Where Temple's bound loses for ¹A′, ³A′ and ³A″ in LiHe₂⁵⁺ (isosceles triangle with apex angle 90°, R = 1 bohr)

Two electrons move in the continuum around fixed nuclei: Li and He(2) are each a distance R from He(1), at an angle of 90°, where R = 1. In atomic units Ĥ = h₁ + h₂ + 1/r₁₂, with h = −∇²/2 − 3/r_Li − 2/r_He(1) − 2/r_He(2). Energies omit the nuclear repulsion, 4/1 + 6/1 + 6/1.414 ≈ 14.243. The point group is Cs, with Li at (0.64, 0, 0), He(1) at (−0.26, −0.45, 0) and He(2) at (−0.70, 0.45, 0). In each of the sectors ¹A′ (totally symmetric), ³A′ and ³A″ (transforming like z), the levels are E₀ ≤ E₁ ≤ …, with each multiplet counted once. How is a trial function's residual spread over kinetic energy, and what does weighting it gain?

Bounds are rounded outwards (lower ones and ρ down, upper ones up), and gaps and percentages come from the printed numbers. Gaps, w and w·m are rounded up, and shares of ‖r‖² down.

Certified lower bounds on the levels of h include −8.270 (1a′), −6.308 (2a′), −4.971 (3a′), −4.009 (1a″), −3.372 (4a′), −2.637 (2a″) and −2.401 (3a″). Their sums bound the levels of Ĥ, as the repulsion is positive. Bazley's projection, 1/r₁₂ ≥ (Q r₁₂ Q)⁻¹ with Q spanned by the pairs of 40 orbitals, restores part of it:

sector | some low configurations without repulsion | Bazley's E₀ ≥ | Bazley's E₁ ≥
¹A′ | (1a′)² −16.540, 1a′ 2a′ −14.578, 1a′ 3a′ −13.241 | −15.147 | −13.251
³A′ | 1a′ 2a′ −14.578, 1a′ 3a′ −13.241, 1a′ 4a′ −11.642 | −13.739 | −12.415
³A″ | 1a′ 1a″ −12.279, 1a′ 2a″ −10.907, 1a′ 3a″ −10.671 | −11.475 | −10.284

For a normalized ψ of K symmetrized correlated Gaussians, λ = ⟨Ĥ⟩ is an upper bound and r = (Ĥ − λ)ψ is the residual. If λ < ρ ≤ E₁, then (Ĥ − E₀)(Ĥ − ρ) ≥ 0, which gives Temple's E₀ ≥ λ − ‖r‖²/(ρ − λ). Even with half its kinetic energy, h is certified to stay above −13.4. So with T the electrons' kinetic energy and any s > 0, Ĥ + c ≥ (T + s)/2 for c = 26.8 + s/2. Dividing the product by Ĥ + c discounts the residual's short wavelengths, and gives the weighted bound E₀ ≥ λ − μ(ρ + c)/(ρ − λ) for a certified μ ≥ 2⟨r|(T + s)⁻¹|r⟩. Both norms are rounded up far enough to cover the rounding of λ.

Both norms come from m(t) = ⟨r|exp(−tT)|r⟩, in which kinetic energies above about 1/t are damped: ‖r‖² = m(0), and μ must be at least 2∫exp(−st)m(t)dt over t > 0. That integrand is convex, so trapezoids overestimate it, and any μ ≥ Σ w·m will do. The weight w is exp(−st) times the lengths of the intervals beside t, with 2/s for the unbounded one. Each sector's first table has m for several bases, and that sum for the largest, all rounded up. Its second compares some smaller bases' gaps with their error, estimated by the height δ of their λ above the best one.

¹A′ has ρ = −13.251, s = 5 and c = 29.3:

t | m, K = 16 | m, K = 64 | m, K = 256 | w | w·m
0 | 12.0 | 3.26 | 0.490 | 5.00×10⁻⁶ | 2.45×10⁻⁶
5×10⁻⁶ | not computed | not computed | 0.0367 | 2.00×10⁻⁵ | 7.34×10⁻⁷
2×10⁻⁵ | not computed | 0.885 | 0.0136 | 9.50×10⁻⁵ | 1.30×10⁻⁶
0.0001 | not computed | 0.337 | 0.00417 | 0.000480 | 2.01×10⁻⁶
0.0005 | 2.56 | 0.108 | 0.00138 | 0.00190 | 2.63×10⁻⁶
0.002 | 1.14 | 0.0376 | 0.000496 | 0.00941 | 4.67×10⁻⁶
0.01 | 0.350 | 0.00926 | 0.000132 | 0.0457 | 6.04×10⁻⁶
0.05 | 0.0669 | 0.00166 | 1.94×10⁻⁵ | 0.148 | 2.88×10⁻⁶
0.2 | 0.00969 | 0.000193 | 1.86×10⁻⁶ | 0.203 | 3.78×10⁻⁷

The sum is at most 2.31×10⁻⁵. With μ = 2.31×10⁻⁵ and λ = −15.068891 the gap is 2.31×10⁻⁵·16.049/1.817891 ≤ 0.000204, against Temple's 0.490/1.817891 ≤ 0.270. So E₀ ∈ [−15.069095, −15.068891].

K | λ | δ | ‖r‖² | μ | Temple gap/δ | weighted gap/δ
1 | −13.977 | 1.09 | 33.8 | 1.52 | 43 | 31
2 | −14.580 | 0.489 | 32.9 | 0.729 | 51 | 18
4 | −14.838 | 0.231 | 25.4 | 0.356 | 69 | 16
8 | −14.989 | 0.0799 | 20.2 | 0.157 | 145 | 18
16 | −15.045 | 0.0239 | 12.0 | 0.0496 | 280 | 19

³A′ has ρ = −12.415, s = 5 and c = 29.3:

t | m, K = 16 | m, K = 64 | m, K = 256 | w | w·m
0 | 13.4 | 3.03 | 0.536 | 5.00×10⁻⁶ | 2.68×10⁻⁶
5×10⁻⁶ | not computed | not computed | 0.0349 | 2.00×10⁻⁵ | 6.98×10⁻⁷
2×10⁻⁵ | not computed | 0.753 | 0.0133 | 9.50×10⁻⁵ | 1.27×10⁻⁶
0.0001 | not computed | 0.282 | 0.00437 | 0.000480 | 2.10×10⁻⁶
0.0005 | 2.97 | 0.0966 | 0.00146 | 0.00190 | 2.78×10⁻⁶
0.002 | 1.20 | 0.0349 | 0.000548 | 0.00941 | 5.16×10⁻⁶
0.01 | 0.379 | 0.00926 | 0.000148 | 0.0457 | 6.77×10⁻⁶
0.05 | 0.0670 | 0.00163 | 2.14×10⁻⁵ | 0.148 | 3.17×10⁻⁶
0.2 | 0.00945 | 0.000193 | 2.26×10⁻⁶ | 0.203 | 4.59×10⁻⁷

The sum is at most 2.51×10⁻⁵. With μ = 2.51×10⁻⁵ and λ = −13.719641 the gap is 2.51×10⁻⁵·16.885/1.304641 ≤ 0.000325, against Temple's 0.536/1.304641 ≤ 0.411. So E₀ ∈ [−13.719966, −13.719641].

K | λ | δ | ‖r‖² | μ | Temple gap/δ | weighted gap/δ
1 | −12.616 | 1.10 | 33.4 | 1.49 | 151 | 114
2 | −13.159 | 0.561 | 31.9 | 0.730 | 76 | 30
4 | −13.466 | 0.254 | 31.7 | 0.465 | 119 | 29
8 | −13.624 | 0.0956 | 22.4 | 0.174 | 194 | 25
16 | −13.694 | 0.0256 | 13.4 | 0.0530 | 409 | 27

³A″ has ρ = −10.284, s = 5 and c = 29.3:

t | m, K = 16 | m, K = 64 | m, K = 256 | w | w·m
0 | 6.36 | 1.95 | 0.395 | 2.00×10⁻⁵ | 7.90×10⁻⁶
2×10⁻⁵ | not computed | not computed | 0.0187 | 0.000100 | 1.87×10⁻⁶
0.0001 | not computed | 0.182 | 0.00754 | 0.000480 | 3.62×10⁻⁶
0.0005 | 1.21 | 0.0622 | 0.00329 | 0.00190 | 6.26×10⁻⁶
0.002 | 0.587 | 0.0265 | 0.00155 | 0.00941 | 1.46×10⁻⁵
0.01 | 0.175 | 0.00849 | 0.000531 | 0.0457 | 2.43×10⁻⁵
0.05 | 0.0360 | 0.00161 | 0.000112 | 0.148 | 1.66×10⁻⁵
0.2 | 0.00506 | 0.000202 | 1.40×10⁻⁵ | 0.203 | 2.85×10⁻⁶

The sum is at most 7.80×10⁻⁵. With μ = 7.83×10⁻⁵ and λ = −11.45913 the gap is 7.83×10⁻⁵·19.016/1.17513 ≤ 0.00127, against Temple's 0.395/1.17513 ≤ 0.337. So E₀ ∈ [−11.46040, −11.45913].

K | λ | δ | ‖r‖² | μ | Temple gap/δ | weighted gap/δ
2 | −11.132 | 0.327 | 20.2 | 0.454 | 73 | 31
4 | −11.310 | 0.149 | 16.3 | 0.224 | 107 | 28
8 | −11.413 | 0.0461 | 9.71 | 0.0679 | 187 | 25
16 | −11.446 | 0.0131 | 6.36 | 0.0254 | 418 | 32
32 | −11.4563 | 0.00283 | 3.64 | 0.00591 | 1097 | 34

At most 2.72 m(t) of ‖r‖² can lie at kinetic energies T < 1/t, so the rest lies higher. That share is shown for the largest basis, using a lower bound on its ‖r‖². The table also gives the factors by which the error and the two norms fall as K grows, and the enclosure's width relative to the ionization energy (the ion's ground energy, from a separate trial function, less this level's upper bound: −8.266 + 15.068 = 6.802 for ¹A′, −8.266 + 13.719 = 5.453 for ³A′, −8.266 + 11.459 = 3.193 for ³A″).

sector | share of ‖r‖² | K | δ falls by | μ by | ‖r‖² by | width | seconds for the largest basis
¹A′ | 1 − 2.72·0.0367/0.489 ≥ 79% at T > 200000 | 4 → 16 | 9.7 | 7.2 | 2.1 | 0.0030% | 53
³A′ | 1 − 2.72·0.0349/0.535 ≥ 82% at T > 200000 | 4 → 16 | 9.9 | 8.8 | 2.4 | 0.0060% | 55
³A″ | 1 − 2.72·0.0187/0.393 ≥ 87% at T > 50000 | 8 → 32 | 16 | 11 | 2.7 | 0.040% | 81